A sum of squares for the Hubbard model on a square pyramid

The operator cᵢσ removes an electron of spin σ, with nᵢσ = c†ᵢσcᵢσ and nᵢ = nᵢ↑ + nᵢ↓. Summing over both spins, over all sites and over the bonds 1–2, 1–4, 1–5, 2–3, 2–5, 3–4, 3–5, 4–5, H = −Σ t(c†ᵢσcⱼσ + h.c.) + Σ U nᵢ↑nᵢ↓. There are N particles. Enclose the lowest eigenvalue E₀ for
  t = 1; U = −2; N = 6

Bounds are rounded outwards (lower ones down, upper ones up). Unless stated otherwise, percentages come from the rounded numbers as printed.

The aim is to write the energy as a constant plus squares A†A, whose means cannot be negative. H is unchanged by complex conjugation, ↑ ↔ ↓ and the site permutations (1 2 3 4) and (1 3). Average the ground state over the group that these generate, and write ≃ between operators that then have equal means. Then H ≃ −16c†₁↑c₂↑ − 16c†₁↑c₅↑ − 8n₁↑n₁↓ − 2n₅↑n₅↓. Take
  A₁ = 2c₁↑ − 4c₂↑ + c₃↑ − 3c₄↑ + 3c₅↑ − n₁↓c₁↑ + 2n₂↓c₂↑ + n₄↓c₄↑ − 2n₅↓c₅↑
    A₁†A₁ = 4n₁↑ + 16n₂↑ + n₃↑ + 9n₄↑ + 9n₅↑ − 3n₁↑n₁↓ − 12n₂↑n₂↓ − 5n₄↑n₄↓ − 8n₅↑n₅↓ − (8c†₁↑c₂↑ − 2c†₁↑c₃↑ + 6c†₁↑c₄↑ − 6c†₁↑c₅↑ + 4c†₂↑c₃↑ − 12c†₂↑c₄↑ + 12c†₂↑c₅↑ + 3c†₃↑c₄↑ − 3c†₃↑c₅↑ + 9c†₄↑c₅↑ − 4n₁↓c†₁↑c₂↑ + n₁↓c†₁↑c₃↑ − 3n₁↓c†₁↑c₄↑ + 3n₁↓c†₁↑c₅↑ − 4n₂↓c†₁↑c₂↑ − 2n₂↓c†₂↑c₃↑ + 6n₂↓c†₂↑c₄↑ − 6n₂↓c†₂↑c₅↑ − 2n₄↓c†₁↑c₄↑ + 4n₄↓c†₂↑c₄↑ − n₄↓c†₃↑c₄↑ − 3n₄↓c†₄↑c₅↑ + 4n₅↓c†₁↑c₅↑ − 8n₅↓c†₂↑c₅↑ + 2n₅↓c†₃↑c₅↑ − 6n₅↓c†₄↑c₅↑ + 2n₁↓n₂↓c†₁↑c₂↑ + n₁↓n₄↓c†₁↑c₄↑ − 2n₁↓n₅↓c†₁↑c₅↑ − 2n₂↓n₄↓c†₂↑c₄↑ + 4n₂↓n₅↓c†₂↑c₅↑ + 2n₄↓n₅↓c†₄↑c₅↑ + h.c.) ≃ 30n₁↑ + 9n₅↑ − 42c†₁↑c₂↑ + 28c†₁↑c₃↑ − 24c†₁↑c₅↑ − 20n₁↑n₁↓ − 8n₅↑n₅↓ + 32n₁↑c†₁↓c₂↓ − 22n₁↑c†₁↓c₃↓ + 12n₁↑c†₁↓c₅↓ + 16n₅↑c†₁↓c₅↓ − 6n₁↑n₂↑c†₁↓c₂↓ + 4n₁↑n₃↑c†₁↓c₃↓ − 8n₁↑n₅↑c†₁↓c₅↓
  A₂ = 3c†₁↑ − n₁↓c†₁↑ − 4n₃↓c†₃↑ + 2n₅↓c†₅↑
    A₂†A₂ = 9 − 9n₁↑ − 5n₁↓ + 16n₃↓ + 4n₅↓ + 5n₁↑n₁↓ − 16n₃↑n₃↓ − 4n₅↑n₅↓ + (12n₃↓c†₁↑c₃↑ − 6n₅↓c†₁↑c₅↑ − 4n₁↓n₃↓c†₁↑c₃↑ + 2n₁↓n₅↓c†₁↑c₅↑ + 8n₃↓n₅↓c†₃↑c₅↑ + h.c.) ≃ 9 + 2n₁↑ + 4n₅↑ − 11n₁↑n₁↓ − 4n₅↑n₅↓ + 24n₁↑c†₁↓c₃↓ − 12n₅↑c†₁↓c₅↓ − 8n₁↑n₃↑c†₁↓c₃↓ + 20n₁↑n₅↑c†₁↓c₅↓
  A₃ = 10c†₁↑ + 8c†₃↑ + 9c†₄↑ + 8c†₅↑ − 3n₃↓c†₃↑ + 7n₄↓c†₄↑ + n₅↓c†₅↑
    A₃†A₃ = 309 − 100n₁↑ − 64n₃↑ − 39n₃↓ − 81n₄↑ + 175n₄↓ − 64n₅↑ + 17n₅↓ + 39n₃↑n₃↓ − 175n₄↑n₄↓ − 17n₅↑n₅↓ − (80c†₁↑c₃↑ + 90c†₁↑c₄↑ + 80c†₁↑c₅↑ + 72c†₃↑c₄↑ + 64c†₃↑c₅↑ + 72c†₄↑c₅↑ − 30n₃↓c†₁↑c₃↑ − 27n₃↓c†₃↑c₄↑ − 24n₃↓c†₃↑c₅↑ + 70n₄↓c†₁↑c₄↑ + 56n₄↓c†₃↑c₄↑ + 56n₄↓c†₄↑c₅↑ + 10n₅↓c†₁↑c₅↑ + 8n₅↓c†₃↑c₅↑ + 9n₅↓c†₄↑c₅↑ − 21n₃↓n₄↓c†₃↑c₄↑ − 3n₃↓n₅↓c†₃↑c₅↑ + 7n₄↓n₅↓c†₄↑c₅↑ + h.c.) ≃ 309 − 109n₁↑ − 47n₅↑ − 324c†₁↑c₂↑ − 160c†₁↑c₃↑ − 432c†₁↑c₅↑ − 136n₁↑n₁↓ − 17n₅↑n₅↓ − 198n₁↑c†₁↓c₂↓ + 60n₁↑c†₁↓c₃↓ − 64n₁↑c†₁↓c₅↓ − 54n₅↑c†₁↓c₅↓ + 42n₁↑n₂↑c†₁↓c₂↓ − 8n₁↑n₅↑c†₁↓c₅↓
  (Σn − 6) ≃ −6 + 8n₁↑ + 2n₅↑, whose mean is 0
Let W = 6A₁†A₁ + 3A₂†A₂ + A₃†A₃ − 9(Σn − 6), and compare it with the energy term by term:
operator | coefficient in W | in 36H
c†₁↑c₂↑ | 6·(−42) − 324 = −576 | −576
c†₁↑c₅↑ | 6·(−24) − 432 = −576 | −576
n₁↑n₁↓ | 6·(−20) + 3·(−11) − 136 = −289 | −288
n₅↑n₅↓ | 6·(−8) + 3·(−4) − 17 = −77 | −72
n₁↑ | 6·30 + 3·2 − 109 − 9·8 = 5 | 0
c†₁↑c₃↑ | 6·28 − 160 = 8 | 0
n₁↑c†₁↓c₂↓ | 6·32 − 198 = −6 | 0
n₅↑c†₁↓c₅↓ | 6·16 + 3·(−12) − 54 = 6 | 0
n₁↑c†₁↓c₃↓ | 6·(−22) + 3·24 + 60 = 0 | 0
n₅↑ | 6·9 + 3·4 − 47 − 9·2 = 1 | 0
n₁↑c†₁↓c₅↓ | 6·12 − 64 = 8 | 0
n₁↑n₂↑c†₁↓c₂↓ | 6·(−6) + 42 = 6 | 0
n₁↑n₅↑c†₁↓c₅↓ | 6·(−8) + 3·20 − 8 = 4 | 0
n₁↑n₃↑c†₁↓c₃↓ | 6·4 + 3·(−8) = 0 | 0
1 | 3·9 + 309 − 9·(−6) = 390 | 0
So 36H ≃ W − 390 − 5n₁↑ − n₅↑ − 8c†₁↑c₃↑ + n₁↑n₁↓ + 5n₅↑n₅↓ + 6n₁↑c†₁↓c₂↓ − 8n₁↑c†₁↓c₅↓ − 6n₅↑c†₁↓c₅↓ − 6n₁↑n₂↑c†₁↓c₂↓ − 4n₁↑n₅↑c†₁↓c₅↓. As ⟨W⟩ ≥ 0 and products of n's have means in [0, 1] and the other terms in [−½, ½], E₀ ≥ (−390 − 5 − 1 − 4 − 3 − 4 − 3 − 3 − 2)/36 = −415/36 ≥ −11.5278.

For an upper bound, fill the orthogonal orbitals (−1, 2, 1, −2, 0), (1, 1, 1, 1, 1) and (−2, −1, 2, 1, 0) with both spins. Then γᵢⱼ = ⟨c†ᵢcⱼ⟩ for one spin is the sum of vᵢvⱼ/|v|² over the orbitals v, so γ₁₁ = γ₂₂ = γ₃₃ = γ₄₄ = 7/10, γ₅₅ = γ₁₂ = γ₁₄ = γ₁₅ = γ₂₃ = γ₂₅ = γ₃₄ = γ₃₅ = γ₄₅ = 1/5. By Wick's theorem, ⟨nᵢnⱼ⟩ = γᵢᵢγⱼⱼ − γᵢⱼ², without the last term for opposite spins, so ⟨n₁↑n₁↓⟩ = ⟨n₂↑n₂↓⟩ = ⟨n₃↑n₃↓⟩ = ⟨n₄↑n₄↓⟩ = 49/100, ⟨n₅↑n₅↓⟩ = 1/25. This gives −32·(1/5) = −32/5 from the hopping and −8·(49/100) − 2·(1/25) = −4 from the interaction. So ⟨H⟩ = −52/5 = −10.4.

Hence −11.5278 ≤ E₀ ≤ −10.4, a gap of 18% of the energy that the trial state gains by hopping (6.4). Numerically (uncertified) E₀ ≈ −10.6389, so the lower bound has 79% of the slack. Of the unrounded lower bound's slack in the ground state, in shares rounded to add up, the squares in turn hold 7%, 10%, 10%, and the leftover terms 73%.